Levels of a potential that changes its power, bounded by its classical partition function

In the continuum in three dimensions, H = −∇² + V(r) (ħ = 1, mass ½), with V(r) = 4r√(1 + r). Bound the lowest level E for ℓ = 0, 1, 2, 3, 5, 7 and 8, from integrals of the Boltzmann factor e^(−tV). Errors, in brackets, are relative to the kinetic energy.

Bounds are rounded outwards (lower ones down, upper ones up). Errors come from the printed numbers, unless stated otherwise.

Dividing out r^ℓ makes each of these levels a ground state in D = 3 + 2ℓ dimensions. There the classical partition function is Z = cJ/t^(D/2), with J = ∫r^(D−1) e^(−tV) dr and c = 2^(1−D)/Γ(D/2). Golden–Thompson gives e^(−tE) ≤ Z for every t (Symanzik's bound). One can instead bound the kinetic energy by the density's entropy (log-Sobolev), and then use Gibbs' variational principle. That raises the bound to E ≥ (D ln(e/2) − ln Z)/t, which is exact for an oscillator. For comparison, Hardy's inequality gives E ≥ min[V + 0.25(D − 2)²/r²]. From above, ψ = e^(−tV/2) has the energy ⟨V⟩ + 0.25t²⟨V′²⟩, where V′ = 2(2 + 3r)/√(1 + r). Integrals are enclosed in interval arithmetic, and errors are measured from the middle of a validated node count's interval.

For ℓ = 0, D = 3, c = 1/(2√π) and 7.4114 < E < 7.4115, with a kinetic energy near 2.84.
- Hardy's inequality gives the minimum of V + 0.25/r², at r ≈ 0.45, so E ≥ 3.4 (141%).
- Symanzik, at t = 0.68: J ≈ 0.03767 and ln Z ≈ −3.966, so E ≥ 5.83 (56%).
- Log-Sobolev, at t = 0.53: J ≈ 0.069045, so tE is at least about 0.9206 + 2.9862, and E ≥ 7.371 (1.4%). Numerically, Gibbs' step causes 80% of the unrounded error.
- The trial state, at t = 0.51: ⟨V⟩ ≈ 4.710 and ⟨V′²⟩ ≈ 44.158, so E ≤ 7.59 (6.3%).

The log-Sobolev bound in the other sectors:
ℓ | c | t | J | ln Z | lower
1 | 1/(12√π) | 0.58 | 0.039521 | −4.9264 | 11.139 (0.84%)
2 | 1/(120√π) | 0.61 | 0.043472 | −6.7655 | 14.612 (0.59%)
3 | 1/(1680√π) | 0.63 | 0.074570 | −8.5158 | 17.900 (0.46%)
5 | 1/(665280√π) | 0.67 | 0.45334 | −12.1683 | 24.115 (0.30%)
7 | 1/(518918400√π) | 0.7 | 6.1951 | −15.7841 | 30.000 (0.23%)
8 | 1/(17643225600√π) | 0.71 | 30.492 | −17.4949 | 32.852 (0.20%)

The other two lower bounds, the trial state's upper bound, and the true level with its uncertified kinetic energy:
ℓ | Hardy | Symanzik | trial state | E between | ⟨T⟩
1 | 7.73 (79%) | 8.78 (55%) | 11.32 (3.3%) | 11.1757 and 11.1758 | 4.35
2 | 11.45 (55%) | 11.48 (55%) | 14.77 (2.2%) | 14.6458 and 14.6459 | 5.77
3 | 14.90 (43%) | 14.04 (55%) | 18.05 (1.7%) | 17.9324 and 17.9325 | 7.11
5 | 21.32 (29%) | 18.87 (54%) | 24.241 (1.0%) | 24.1442 and 24.1443 | 9.68
7 | 27.3 (23%) | 23.4 (55%) | 30.116 (0.73%) | 30.0275 and 30.0276 | 12.1
8 | 30.2 (20%) | 25.6 (55%) | 32.964 (0.64%) | 32.8785 and 32.8786 | 13.3

Hardy beats Symanzik for ℓ = 3, 5, 7 and 8, but never beats log-Sobolev here.